The Neumann gap of a polyomino of 24 squares

· · · A B C D E
· F G H I J · K
L M N O · · · P
Q R S T U · · ·
V W X · · · · ·

With ∂ψ/∂n = 0 on the boundary of these 24 unit squares, the continuum −∇² has λ₁ = 0. Bound λ₂. Does the Payne–Weinberger bound for convex regions survive?

Bounds are rounded outwards (lower ones down, upper ones up). Widths and ratios come from the printed bounds.

Let m be the mean of ψ on a square. Over adjacent pairs, Σ(m − m′)² ≤ ∫|∇ψ|², and the variance within the squares is at most ∫|∇ψ|²/π². Adding the variances between and within them gives 1/λ₂ ≤ 1/a + 1/π², where a is the gap of the squares' graph Laplacian.

Dropping BI, CJ, FM, GN, QR, RS, ST, VW and WX leaves a tree. Join every pair of squares by its path. By Cauchy–Schwarz, 24/a is at most the largest total length of the paths through one link.

link | smaller side | sizes | each side's summed distances to it | total length
HO | ABCDEFGHIJKP | 12, 12 | 34, 30 | 12×12 + 12×34 + 12×30 = 912
NO | LMNQRSVWX | 9, 15 | 18, 49 | 9×15 + 15×18 + 9×49 = 846
AH | ABCDEKP | 7, 17 | 21, 48 | 7×17 + 17×21 + 7×48 = 812
AB | BCDEKP | 6, 18 | 15, 65 | 6×18 + 18×15 + 6×65 = 768
BC | CDEKP | 5, 19 | 10, 83 | 5×19 + 19×10 + 5×83 = 700
MN | LMQRVW | 6, 18 | 9, 67 | 6×18 + 18×9 + 6×67 = 672
CD | DEKP | 4, 20 | 6, 102 | 4×20 + 20×6 + 4×102 = 608
DE | EKP | 3, 21 | 3, 122 | 3×21 + 21×3 + 3×122 = 492
LM | LQV | 3, 21 | 3, 88 | 3×21 + 21×3 + 3×88 = 390
EK | KP | 2, 22 | 1, 143 | 2×22 + 22×1 + 2×143 = 352
LQ | QV | 2, 22 | 1, 109 | 2×22 + 22×1 + 2×109 = 284
MR | RW | 2, 22 | 1, 91 | 2×22 + 22×1 + 2×91 = 248
NS | SX | 2, 22 | 1, 79 | 2×22 + 22×1 + 2×79 = 224
GH | FG | 2, 22 | 1, 73 | 2×22 + 22×1 + 2×73 = 212
HI | IJ | 2, 22 | 1, 73 | 2×22 + 22×1 + 2×73 = 212
OT | TU | 2, 22 | 1, 73 | 2×22 + 22×1 + 2×73 = 212
KP | P | 1, 23 | 0, 165 | 23 + 165 = 188
QV | V | 1, 23 | 0, 131 | 23 + 131 = 154
RW | W | 1, 23 | 0, 113 | 23 + 113 = 136
SX | X | 1, 23 | 0, 101 | 23 + 101 = 124
FG | F | 1, 23 | 0, 95 | 23 + 95 = 118
IJ | J | 1, 23 | 0, 95 | 23 + 95 = 118
TU | U | 1, 23 | 0, 95 | 23 + 95 = 118

So a ≥ 1/38 and λ₂ ≥ 0.0262. The full Laplacian has the diagonal (2, 3, 3, 2, 2, 2, 3, 4, 3, 2, 2, 2, 4, 4, 3, 1, 3, 4, 4, 3, 1, 2, 3, 2). With 0.071 taken off it, the pivots are 1.93, 2.41, 2.51, 1.53, 1.28, 1.93, 2.41, 2.86, 1.86, 0.486, 0.981, 1.93, 2.75, 2.78, 1.46, −0.162, 2.29, 2.84, 3.01, 2.05, 0.441, 1.35, 1.30, 0.00023. Only P's is negative, so a > 0.071 and λ₂ ≥ 0.0704. From above, try a bilinear ψ with these corner values:

  ·   ·   ·   2   3   7  12  17  20
  ·  −7  −6  −1   2   6  11  19  21
 −9  −8  −6  −4  −1   6   7  23  23
 −9  −9  −8  −6  −6  −7   ·  24  24
−10  −9  −9  −8  −7  −7   ·   ·   ·
−10 −10  −9  −9   ·   ·   ·   ·   ·

Summed from A to X, ∫|∇ψ|² = (52 + 102 + 156 + 264 + 52 + 16 + 96 + 108 + 204 + 94 + 64 + 4 + 28 + 48 + 96 + 6 + 4 + 4 + 28 + 16 + 4 + 4 + 4 + 4)/6 = 243, ∫ψ² = (106 + 780 + 2994 + 7962 + 13366 + 1648 + 696 + 90 + 480 + 2068 + 16672 + 2758 + 2176 + 1320 + 696 + 19884 + 3082 + 2758 + 2176 + 1648 + 1642 + 3424 + 3082 + 2758)/36 = 5237/2 and ∫ψ = −1. Without its mean, ψ gives λ₂ ≤ 0.0929. On triangles of diameter h, Crouzeix–Raviart elements with Liu's correction, and conforming linear ones, give these lower and upper bounds:

h | edges | lower | upper | width/upper | time
1 | 160 | 0.0764 | 0.0925 | 17% | 10 ms
1/2 | 608 | 0.0806 | 0.0870 | 7.4% | 30 ms
1/4 | 2368 | 0.0824 | 0.0849 | 2.9% | 60 ms
1/8 | 9344 | 0.08312 | 0.08410 | 1.2% | 0.5 s (also bounding λ₃ to λ₆)

The farthest corners are 8 apart across and 5 in height. For a convex region, Payne and Weinberger would give λ₂ ≥ π²/89 ≥ 0.1108. Here that is false: it is 1.32 times the upper bound 0.08410, and the bilinear trial state already refutes it.